Spin conditions in density-matrix bounds: LiGe, (5e, 8o)

The bond length is set to 2.39 Å. H is the Coulomb Hamiltonian of 5 electrons in the 8 natural orbitals of a CASSCF/cc-pVDZ solution, averaged equally over ⁴A₂ and ²B₁, with 15 inner orbitals (8 a₁, 1 a₂, 3 b₁, 3 b₂) kept full. This finite model is defined by its integrals in double precision, and its lower bounds say nothing about the continuum.

Orbitals (C2v labels; main atomic weights; outer means beyond the valence shells):
1 (a₁): Ge 4sσ
2 (a₁): σ; Ge 4p 81%, Li 2s 13%
3 (b₁), 4 (b₂): Ge 4pπ
5 (b₂): outer Ge dπ
6 (b₁): partly outer Ge dπ
7 (a₁): outer σ
8 (a₁): outer Ge d

The determinant Φ with occupations |21110000⟩ and unpaired spins up lies at −2082.7657 hartree. E is H's lowest quartet eigenvalue, in millihartree (mEh) from there, and −E will be called the correlation energy. How much does each way of imposing the spin tighten the lower bound, and can the bounds order the quartet and the doublet of this H?

Energy bounds are rounded outwards (lower ones down, upper ones up). The gaps and percentages that follow come from the printed numbers.

⟨H⟩ is linear in the one- and two-electron density matrices (the moments), so its minimum under conditions that every state obeys is a lower bound, here certified in interval arithmetic. The minimizing moments are called the optimum. With annihilators a, occupations n = a†a and their total N, ⟨B†B⟩ ≥ 0 for any linear combination B of monomials aa (D), a†a† (Q) or a†a (G). For aaa (T1) or a†aa (T2), the three-electron terms cancel in ⟨B†B + BB†⟩ ≥ 0. T2′ is ⟨B†B + CC†⟩ ≥ 0, where C is of type a†aa and B adds single annihilators to it.

Full CI (144 ⁴A₂ functions) gives a state Ψ with the leading weights |21110000⟩ 0.956, |11110010⟩ 0.0071, |11110001⟩ 0.0064, |12101000⟩ 0.0057, |12010100⟩ 0.0053, |10121000⟩ 0.0048 and occupations 1.959, 0.996, 0.995, 0.995, 0.016, 0.016, 0.013, 0.009. Ψ proves E ≤ −37.878 and is numerically exact, so a lower bound's gap to that is its own slack. The lowest doublet (²B₁, led by |22100000⟩ 0.891, |20120000⟩ 0.057) is at most −10.906 and the lowest sextet (⁶B₂, led by |11110100⟩ 0.993, |10101110⟩ 0.0030) is at most 413.8.

With only ⟨X(N − 5)⟩ = 0, for X = 1 or a†a, every spin is admitted. ⟨X(S_z − 3/2)⟩ = 0 admits every S ≥ 3/2. ⟨S²⟩ = 15/4 on spin-averaged moments admits mixtures, such as 5/8 doublet and 3/8 sextet (5/8×3/4 + 3/8×35/4 = 15/4). Those trial states give 5/8×(−10.906) + 3/8×413.8 ≈ 148.4, which is above E, so this mixture does no harm. One can also fix ⟨S²⟩ together with any S_z of the quartet. In the top component, S_z = 3/2, which is Ψ's and has 4 ↑ and 1 ↓ electrons, ⟨S₋S₊⟩ = 15/4 − 3/2×5/2 = 0, so ⟨XS₊⟩ = 0 as well.

Lower bounds on E, with gaps over the correlation energy (– was not run):
imposed | moments | DQG | DQG+T1 | DQG+T1+T2′ | seconds | ⟨S²⟩ at DQG
no spin | 352 | −57.01 (51%) | −55.56 (47%) | −38.758 (2.3%) | 0.1/0.2/1.4 | 3.24
S², averaged | 352 | −49.42 (30%) | −46.57 (23%) | −38.749 (2.3%) | 0.09/0.2/1.3 | 3.75
S_z = 3/2 alone | 876 | −39.543 (4.4%) | −38.356 (1.3%) | – | 0.6/1 | 3.75
S², S_z = 1/2 | 876 | −46.93 (24%) | −44.55 (18%) | – | 0.5/0.9 | 3.75
S², S_z = 3/2, S₊ | 876 | −39.539 (4.4%) | −38.355 (1.3%) | −37.883 (0.013%) | 0.6/1.3/8.1 | 3.75

The top component closes 86% of the averaged DQG gap.

Even in the top component, the DQG optimum violates T1, for example on orbitals 3, 4 [Ge 4pπ], 5 [outer Ge dπ], 6 [partly outer Ge dπ] and 8 [outer Ge d]. Take B₁ = a₈↑a₆↑a₅↑ and B₂ = a₈↑a₄↑a₃↑ (braces are anticommutators).
rounded mean of | Ψ | DQG
{B₁†, B₁} = n₅↑n₆↑n₈↑ + (1−n₅↑)(1−n₆↑)(1−n₈↑) = 1 − n₅↑ − n₆↑ − n₈↑ + n₅↑n₆↑ + n₅↑n₈↑ + n₆↑n₈↑ | 0.9642 | 0.9728
{B₂†, B₂} = n₃↑n₄↑n₈↑ + (1−n₃↑)(1−n₄↑)(1−n₈↑) | 0.0020 | −0.0005
{B₁†, B₂} = [n₈↑ + (1−n₈↑)]a†₅↑a†₆↑a₄↑a₃↑ = a†₅↑a†₆↑a₄↑a₃↑ | 0.0332 | 0.0472
The last column's −0.0005 for B₂ is already impossible, and the cross term makes it worse. For B = B₁ − 13B₂, ⟨B†B + BB†⟩ = 0.9728 − 169×0.0005 − 26×0.0472 = −0.3389, against 0.4390 in Ψ. Alone, this 2×2 block gives E ≥ −39.452, closing 5.2% of the gap.

There too, the DQG optimum violates T2, for example on orbitals 3, 4 [Ge 4pπ] and 8 [outer Ge d]. For B = a†₃↓a₈↑a₄↑, {B†, B} = (1−n₃↓)n₄↑n₈↑ + n₃↓(1−n₄↑)(1−n₈↑) = n₃↓ − n₃↓n₄↑ − n₃↓n₈↑ + n₄↑n₈↑ has the mean 0.0011 in Ψ, but −0.0018 in that optimum. Alone, this inequality gives E ≥ −39.474, closing 3.9% of the gap.

With averaged moments, the DQG optimum violates T1, for example on orbitals 1 [Ge 4sσ], 2 [σ], 4 [Ge 4pπ] and 5 [outer Ge dπ]. Take B₁ = a₄↑a₂↑a₁↓ and B₂ = a₅↑a₂↓a₂↑.
rounded mean of | averaged Ψ | DQG
{B₁†, B₁} = n₁↓n₂↑n₄↑ + (1−n₁↓)(1−n₂↑)(1−n₄↑) = 1 − n₁↓ − n₂↑ − n₄↑ + n₁↓n₂↑ + n₁↓n₄↑ + n₂↑n₄↑ | 0.3229 | 0.3370
{B₂†, B₂} = n₂↑n₂↓n₅↑ + (1−n₂↑)(1−n₂↓)(1−n₅↑) | 0.0141 | −0.0002
{B₁†, B₂} = −[n₂↑ + (1−n₂↑)]a†₁↓a†₄↑a₅↑a₂↓ = −a†₁↓a†₄↑a₅↑a₂↓ | 0.0255 | 0.0306
The last column's −0.0002 for B₂ is already impossible, and the cross term makes it worse. For B = B₁ − 7B₂, ⟨B†B + BB†⟩ = 0.3370 − 49×0.0002 − 14×0.0306 = −0.1012, against 0.6568 in the averaged Ψ.

The doublet is bounded with averaged moments and ⟨S²⟩ = 3/4. With the top component's bounds and the two trial energies, that encloses its height above the quartet.
conditions | doublet ≥ | at least | at most
DQG | −35.7 | −35.7 − (−37.878) = 2.178 | −10.906 − (−39.539) = 28.633
DQG+T1 | −32.8 | −32.8 − (−37.878) = 5.078 | −10.906 − (−38.355) = 27.449
DQG+T1+T2′ | −12.673 | −12.673 − (−37.878) = 25.205 | −10.906 − (−37.883) = 26.977
DQG proves that the quartet is the lower of the two in these orbitals, and the last rung pins the splitting to a width of 1.772, or 6.6% of the trial energies' difference.